Closed-walk bounds for the Kitaev model on a planar tiling (4.7²; 7³), K = (1, 3, 3)

Spins 1/2, with their three Pauli matrices Γ, sit on an infinite planar tiling with the polygons (4.7²; 7³) around its vertices. Its 2D cell has twelve sites (A1 to A8, B1 to B4), and B2(0,−1) is B2 shifted by (0,−1) cells. Each cell's 18 bonds form three symmetry classes:
class 1, K₁ = 1: A1–B1, A2–B3, A3–B4, A4–B2(0,−1), A5–B2, A6–B4, A7–B1(1,0), A8–B3(1,1) (making three-site paths)
class 2, K₂ = 3: A1–A2, A1–A3, A2–A4, A3–A4, A5–A6, A5–A8, A6–A7, A7–A8 (making squares)
class 3, K₃ = 3: B1–B2, B3–B4(−1,0) (making dimers)
A site uses a different Γ for each of its bonds in H = Σ K ΓᵢΓⱼ. Bound the ground-state energy per site, e, without assuming a flux sector.

Bounds are rounded outwards (lower ones down, upper ones up), and any percentage after “over” down. Gaps come from the printed bounds.

Kitaev's mapping turns H into free Majorana fermions with conserved bond signs uᵢⱼ = −uⱼᵢ = ±1. For the best signs, e = −⟨|ε|⟩/2, averaged over the eigenvalues ε of Mᵢⱼ = iKuᵢⱼ. Row sums show |ε| ≤ 7. The moments μₙ = ⟨εⁿ⟩ count closed walks, and odd loops cancel against their reverses. Let w₁ be the mean product of iu around these loops, from −1 (π flux) to 1:
w₁: A1–A2–A4–A3, two squares a cell
With ΣK² = 19 at A1 and 11 at B1,
  μ₂ = 49/3
  μ₄ = 1277/3 + 108w₁
  μ₆ = 39517/3 + 6480w₁
  μ₈ = 1346945/3 + 302400w₁

Cauchy–Schwarz gives e ≥ −√μ₂/2 ≥ −2.0208. An even polynomial that touches t = |ε| from above at 3 and 5 uses more:
  17775 + 3811t² − 83t⁴ + t⁶ − 15360t = (t − 3)²(t − 5)²(79 + 16t + t²) ≥ 0.
Averaging gives 15360⟨|ε|⟩ ≤ 173590/3 − 2484w₁, which is at most 181042/3, at w₁ = −1. So e ≥ −90521/46080 > −1.9645.

For a trial sector, take u = 1 along each bond as listed, but −1 on A8–B3(1,1) and A1–A3, repeated in every cell. Then w₁ = −1, and this sector has μ₄ = 953/3 and μ₆ = 20077/3. Hölder's inequality gives e ≤ −√(μ₂³/μ₄)/2 ≤ −1.8518, and polynomials under |ε| of degree 8, 12, 16, 20 and 60 give −1.9433, −1.9590, −1.9600, −1.9603 and −1.9604. An uncertified band sum is −1.9604.

Any even polynomial above |ε| on [0, 7] bounds e from below once every loop is given its worst flux. A linear program picks one of each degree, and Sturm's theorem checks it. The last two columns describe the uncertified optimum, and like the gap they use the loop relations.
degree | loop types | e ≥ | with loop relations | relative gap to −1.9604 | touches at t | w₁
2 | 0 | −2.0208 | −2.0208 | 3.1% | 4.0 | –
4 | 1 | −1.9938 | −1.9938 | 1.7% | 3.8, 7.0 | −1
6 | 1 | −1.9630 | −1.9630 | 0.13% | 2.7, 4.7 | −1
8 | 1 | −1.9619 | −1.9619 | 0.077% | 2.7, 4.7, 7.0 | −1
10 | 1 | −1.9607 | −1.9607 | 0.015% | 2.5, 4.3, 4.9 | −1
12 | 5 | −1.9607 | −1.9606 | 0.010% | 2.5, 4.2, 4.9, 7.0 | −1
14 | 12 | −1.9606 | −1.9605 | 0.0051% | 2.4, 3.2, 4.4, 5.0 | −1
16 | 19 | −1.9605 | −1.9605 | 0.0051% | 2.4, 3.0, 4.4, 5.0, 7.0 | −1
18 | 40 | −1.9605 | −1.9605 | 0.0051% | 2.3, 2.8, 4.3, 4.7, 4.8, 5.1 | −1
20 | 103 | −1.9605 | −1.9605 | 0.0051% | 2.3, 2.8, 4.2, 4.3, 4.6, 4.7, 5.0, 5.1 | −1
The 3708 loop relations at degree 20 are among the linear inequalities that follow when two loops' signs fix that of a third.

The best lower bound is the table's entry for degree 14 with loop relations, from a separate polynomial that isn't printed. So −1.9605 ≤ e ≤ −1.9604. At degree 20 with the loop relations, w₁ ≥ −0.99 would force e ≥ −1.9591, so over 99% of those squares have π flux.